Where Temple's bound loses for ¹A′, ³A′ and ³A″ in BHeH⁶⁺ (isosceles triangle with apex angle 90°, R = 1 bohr)

Two electrons move in the continuum around fixed nuclei: He and H are each a distance R from B, at an angle of 90°, where R = 1. In atomic units Ĥ = h₁ + h₂ + 1/r₁₂, with h = −∇²/2 − 2/r_He − 5/r_B − 1/r_H. Energies omit the nuclear repulsion, 5/1 + 10/1 + 2/1.414 ≈ 16.414. The point group is Cs, with He at (0.76, 0, 0), B at (−0.23, −0.16, 0) and H at (−0.39, 0.82, 0). In each of the sectors ¹A′ (totally symmetric), ³A′ and ³A″ (transforming like z), the levels are E₀ ≤ E₁ ≤ …, with each multiplet counted once. How is a trial function's residual spread over kinetic energy, and what does weighting it gain?

Bounds are rounded outwards (lower ones and ρ down, upper ones up), and gaps and percentages come from the printed numbers. Gaps, w and w·m are rounded up, and shares of ‖r‖² down.

Certified lower bounds on the levels of h include −15.536 (1a′), −7.447 (2a′), −6.196 (3a′), −5.666 (1a″), −5.143 (4a′), −3.393 (2a″) and −3.212 (3a″). Their sums bound the levels of Ĥ, as the repulsion is positive. Bazley's projection, 1/r₁₂ ≥ (Q r₁₂ Q)⁻¹ with Q spanned by the pairs of 38 orbitals, restores part of it:

sector | some low configurations without repulsion | Bazley's E₀ ≥ | Bazley's E₁ ≥
¹A′ | (1a′)² −31.072, 1a′ 2a′ −22.983, 1a′ 3a′ −21.732 | −28.389 | −21.759
³A′ | 1a′ 2a′ −22.983, 1a′ 3a′ −21.732, 1a′ 4a′ −20.679 | −21.906 | −20.610
³A″ | 1a′ 1a″ −21.202, 1a′ 2a″ −18.929, 1a′ 3a″ −18.748 | −20.055 | −18.197

For a normalized ψ of K symmetrized correlated Gaussians, λ = ⟨Ĥ⟩ is an upper bound and r = (Ĥ − λ)ψ is the residual. If λ < ρ ≤ E₁, then (Ĥ − E₀)(Ĥ − ρ) ≥ 0, which gives Temple's E₀ ≥ λ − ‖r‖²/(ρ − λ). Even with half its kinetic energy, h is certified to stay above −30. So with T the electrons' kinetic energy and any s > 0, Ĥ + c ≥ (T + s)/2 for c = 60 + s/2. Dividing the product by Ĥ + c discounts the residual's short wavelengths, and gives the weighted bound E₀ ≥ λ − μ(ρ + c)/(ρ − λ) for a certified μ ≥ 2⟨r|(T + s)⁻¹|r⟩. Both norms are rounded up far enough to cover the rounding of λ.

Both norms come from m(t) = ⟨r|exp(−tT)|r⟩, in which kinetic energies above about 1/t are damped: ‖r‖² = m(0), and μ must be at least 2∫exp(−st)m(t)dt over t > 0. That integrand is convex, so trapezoids overestimate it, and any μ ≥ Σ w·m will do. The weight w is exp(−st) times the lengths of the intervals beside t, with 2/s for the unbounded one. Each sector's first table has m for several bases, and that sum for the largest, all rounded up. Its second compares some smaller bases' gaps with their error, estimated by the height δ of their λ above the best one.

¹A′ has ρ = −21.759, s = 20 and c = 70:

t | m, K = 8 | m, K = 32 | m, K = 128 | w | w·m
0 | 97.9 | 28.0 | 3.31 | 2.00×10⁻⁷ | 6.62×10⁻⁷
2×10⁻⁷ | not computed | not computed | 0.288 | 1.00×10⁻⁶ | 2.88×10⁻⁷
1×10⁻⁶ | not computed | not computed | 0.0862 | 4.80×10⁻⁶ | 4.14×10⁻⁷
5×10⁻⁶ | not computed | 6.11 | 0.0339 | 1.90×10⁻⁵ | 6.45×10⁻⁷
2×10⁻⁵ | 44.7 | 1.76 | 0.0130 | 9.50×10⁻⁵ | 1.24×10⁻⁶
0.0001 | 16.0 | 0.449 | 0.00336 | 0.000480 | 1.62×10⁻⁶
0.0005 | 4.15 | 0.122 | 0.00104 | 0.00189 | 1.97×10⁻⁶
0.002 | 1.55 | 0.0370 | 0.000319 | 0.00913 | 2.92×10⁻⁶
0.01 | 0.345 | 0.00788 | 6.80×10⁻⁵ | 0.0393 | 2.68×10⁻⁶
0.05 | 0.0388 | 0.00125 | 8.43×10⁻⁶ | 0.0516 | 4.35×10⁻⁷

The sum is at most 1.29×10⁻⁵. With μ = 1.29×10⁻⁵ and λ = −28.0888447 the gap is 1.29×10⁻⁵·48.241/6.3298447 ≤ 0.0000984, against Temple's 3.31/6.3298447 ≤ 0.523. So E₀ ∈ [−28.0889431, −28.0888447].

K | λ | δ | ‖r‖² | μ | Temple gap/δ | weighted gap/δ
1 | −25.851 | 2.24 | 337 | 3.72 | 37 | 20
2 | −27.545 | 0.544 | 298 | 1.11 | 95 | 17
4 | −27.956 | 0.133 | 187 | 0.271 | 227 | 16
8 | −28.065 | 0.0238 | 97.9 | 0.0515 | 652 | 17
16 | −28.0839 | 0.00494 | 46.5 | 0.00923 | 1488 | 14

³A′ has ρ = −20.61, s = 20 and c = 70:

t | m, K = 16 | m, K = 64 | m, K = 256 | w | w·m
0 | 58.7 | 11.0 | 2.29 | 1.00×10⁻⁶ | 2.29×10⁻⁶
1×10⁻⁶ | not computed | not computed | 0.0929 | 5.00×10⁻⁶ | 4.65×10⁻⁷
5×10⁻⁶ | not computed | 1.78 | 0.0311 | 1.90×10⁻⁵ | 5.91×10⁻⁷
2×10⁻⁵ | 26.8 | 0.854 | 0.0132 | 9.50×10⁻⁵ | 1.26×10⁻⁶
0.0001 | 10.3 | 0.251 | 0.00457 | 0.000480 | 2.20×10⁻⁶
0.0005 | 3.16 | 0.0655 | 0.00162 | 0.00189 | 3.07×10⁻⁶
0.002 | 1.06 | 0.0214 | 0.000597 | 0.00913 | 5.46×10⁻⁶
0.01 | 0.240 | 0.00540 | 0.000139 | 0.0393 | 5.47×10⁻⁶
0.05 | 0.0381 | 0.000831 | 1.81×10⁻⁵ | 0.0516 | 9.34×10⁻⁷

The sum is at most 2.18×10⁻⁵. With μ = 2.18×10⁻⁵ and λ = −21.869678 the gap is 2.18×10⁻⁵·49.39/1.259678 ≤ 0.000855, against Temple's 2.29/1.259678 ≤ 1.82. So E₀ ∈ [−21.870533, −21.869678].

K | λ | δ | ‖r‖² | μ | Temple gap/δ | weighted gap/δ
2 | −21.174 | 0.696 | 195 | 0.994 | 497 | 125
4 | −21.610 | 0.260 | 138 | 0.308 | 531 | 59
8 | −21.774 | 0.0957 | 95.9 | 0.139 | 861 | 62
16 | −21.847 | 0.0227 | 58.7 | 0.0357 | 2090 | 63

³A″ has ρ = −18.197, s = 20 and c = 70:

t | m, K = 16 | m, K = 64 | m, K = 256 | w | w·m
0 | 41.3 | 10.2 | 2.90 | 1.00×10⁻⁶ | 2.90×10⁻⁶
1×10⁻⁶ | not computed | not computed | 0.133 | 5.00×10⁻⁶ | 6.65×10⁻⁷
5×10⁻⁶ | not computed | 0.965 | 0.0404 | 1.90×10⁻⁵ | 7.68×10⁻⁷
2×10⁻⁵ | 13.7 | 0.303 | 0.0150 | 9.50×10⁻⁵ | 1.43×10⁻⁶
0.0001 | 3.37 | 0.105 | 0.00532 | 0.000480 | 2.56×10⁻⁶
0.0005 | 0.838 | 0.0348 | 0.00212 | 0.00189 | 4.01×10⁻⁶
0.002 | 0.314 | 0.0130 | 0.000878 | 0.00913 | 8.02×10⁻⁶
0.01 | 0.0972 | 0.00327 | 0.000256 | 0.0393 | 1.01×10⁻⁵
0.05 | 0.0183 | 0.000535 | 4.71×10⁻⁵ | 0.0516 | 2.44×10⁻⁶

The sum is at most 3.29×10⁻⁵. With μ = 3.29×10⁻⁵ and λ = −20.015579 the gap is 3.29×10⁻⁵·51.803/1.818579 ≤ 0.000938, against Temple's 2.90/1.818579 ≤ 1.60. So E₀ ∈ [−20.016517, −20.015579].

K | λ | δ | ‖r‖² | μ | Temple gap/δ | weighted gap/δ
2 | −19.498 | 0.518 | 174 | 0.795 | 258 | 61
4 | −19.876 | 0.140 | 126 | 0.227 | 536 | 50
8 | −19.980 | 0.0356 | 63.1 | 0.0535 | 994 | 44

At most 2.72 m(t) of ‖r‖² can lie at kinetic energies T < 1/t, so the rest lies higher. That share is shown for the largest basis, using a lower bound on its ‖r‖². The table also gives the factors by which the error and the two norms fall as K grows, and the enclosure's width relative to the ionization energy (the ion's ground energy, from a separate trial function, less this level's upper bound: −15.521 + 28.088 = 12.567 for ¹A′, −15.521 + 21.869 = 6.348 for ³A′, −15.521 + 20.015 = 4.494 for ³A″).

sector | share of ‖r‖² | K | δ falls by | μ by | ‖r‖² by | width | seconds for the largest basis
¹A′ | 1 − 2.72·0.288/3.30 ≥ 76% at T > 5000000 | 4 → 16 | 27 | 29 | 4.0 | 0.00078% | 11
³A′ | 1 − 2.72·0.0929/2.28 ≥ 88% at T > 1000000 | 4 → 16 | 11 | 8.6 | 2.4 | 0.013% | 40
³A″ | 1 − 2.72·0.133/2.89 ≥ 87% at T > 1000000 | 2 → 8 | 15 | 15 | 2.8 | 0.021% | 63